The head of the 2 ← 0 band of ²³Na²⁸Si

For the ⁴Σ⁻ state of ²³Na²⁸Si, with electron spin ignored, let ρ = r/(2.7 Å) > 0 be the scaled bond length and z = 1 − 1/ρ. At rotational quantum number J, in cm⁻¹,

H_J = 0.1832(−d²/dρ² + J(J + 1)/ρ²) + V, V = 93000z² − 68000z³ − 48000z⁴ − 100000z⁵ + 1200000z⁶.

The constant B = 0.1832 belongs to the reduced mass 12.62 u. V was fitted to CCSD(T)/def2-TZVPP energies from 2.35 to 3.32 Å (rms error 1 cm⁻¹ about its unrounded minimum) and made to keep a single well outside that range; the rounded numbers define H_J.

Its eigenvalues are E(v, J), v = 0, 1, …. The R branch has lines R(J) = E(2, J + 1) − E(0, J). Find a J at which they stop rising and turn back, and prove it. All claims are about this model, not about experiment.

Bounds, including derived ones, are rounded outwards (lower ones down, upper ones up). Widths come from the rounded bounds, not all of which are printed.

An uncertified grid solution has rotational constants B₀ = 0.182530 and B₂ = 0.179851. With m = J + 1 the lines are then near 514.57 + 0.362381m − 0.002679m², highest at J ≈ 66.6. The centrifugal term −4Dm³, with D = 0.1832²/93000 = 3.61×10⁻⁷, moves this to 63.3, and the grid's own lines peak at J = 64. A proof needs opposite signs for

R(64) − R(63) = E(2, 65) − E(2, 64) − E(0, 64) + E(0, 63),
R(65) − R(64) = E(2, 66) − E(2, 65) − E(0, 65) + E(0, 64).

Upper bounds alone decide neither. Sharp lower bounds up to v = 2 need a rough one on v = 3. Sturm's theorem gives V ≥ 75200z² on z < 1. This Kratzer potential has the exact levels 75200·(1 − g/n²), with g = 75200/0.1832 = 410480.349 and n = v + ½ + √(g + (J + ½)²). Hence E(3, 63) ≥ 1534.6 (n = 647.326529), E(3, 64) ≥ 1557.2 (n = 647.425927), E(3, 65) ≥ 1580.2 (n = 647.526862) and E(3, 66) ≥ 1603.4 (n = 647.629334).

At J = 65, the 3 functions ρ^(704.6 + k) exp(−694ρ), k = 0, 1, 2, have Ritz values θ = 906.684, 1159.524, 1409.906, rounded up. The residuals (H − θᵢ)φᵢ of the Ritz vectors have the Gram matrix

G ≈ [9.963, −2.951, 1.202; −2.951, 41.03, −13.44; 1.202, −13.44, 98.91].

The distances to 1580.2 are d = 673.5, 420.7, 170.3. Lehmann's lower bounds are the eigenvalues of the matrix form of Temple's formula,

θᵢδᵢⱼ − Gᵢⱼ/√(dᵢdⱼ) ≈ [906.669, 0.006, −0.004; 0.006, 1159.426, 0.050; −0.004, 0.050, 1409.325],

namely E(0, 65) ≥ 906.668, E(1, 65) ≥ 1159.426 and E(2, 65) ≥ 1409.325.

The table's first two rows take their upper bounds from ρ^704.6 to ρ^706.6, times exp(−694ρ), and each later row adds one power at either end. Widths of enclosures are relative to 2B = 0.3664, the spacing of lines near the band's origin. Bounds that are not printed are kept to 7 decimals. Lehmann's times leave out optimizing the Kratzer potential and the exponents.

lower bounds | width of E(0, 65) | width of E(2, 65) | R(64) − R(63) | R(65) − R(64) | time
Kratzer | 3660% | 15700% | [−71, 72] | [−71, 72] | 300 ms
Lehmann, 3 functions | 4.4% | 159% | [−0.7, 0.7] | [−0.7, 0.7] | 20 ms
Lehmann, 5 functions | 0.0018% | 154% | [−0.6, 0.6] | [−0.6, 0.6] | 30 ms
Lehmann, 7 functions | 5.5×10⁻⁵% | 0.10% | [−0.00009, 0.00066] | [−0.00594, −0.00520] | 30 ms
Lehmann, 9 functions | 2.7×10⁻⁵% | 0.0027% | [0.000270, 0.000289] | [−0.005584, −0.005561] | 30 ms
Lehmann, 11 functions | 2.7×10⁻⁵% | 5.5×10⁻⁵% | [0.0002803, 0.0002808] | [−0.0055723, −0.0055717] | 40 ms

Both signs are first decided with 9 functions. The last row gives

J | E(0, J) | E(2, J + 1) | R(J)
63 | [860.3497729, 860.3497730] | [1386.7889540, 1386.7889541] | [526.4391810, 526.4391812]
64 | [883.3366749, 883.3366750] | [1409.7761365, 1409.7761367] | [526.4394615, 526.4394618]
65 | [906.6707243, 906.6707244] | [1433.1046139, 1433.1046141] | [526.4338895, 526.4338898]

So the R branch of ²³Na²⁸Si turns back at J = 64, about 11.9 cm⁻¹ above the band's origin. The rigid estimate 66.6 is 3 lines too late, and the corrected one, 63.3, is 1 line too early.

Gaps and ratios use the printed bounds unless stated. Intermediate decimals and uncertified values are each rounded from full precision, but the formula for the lines and both estimates of J use the printed constants.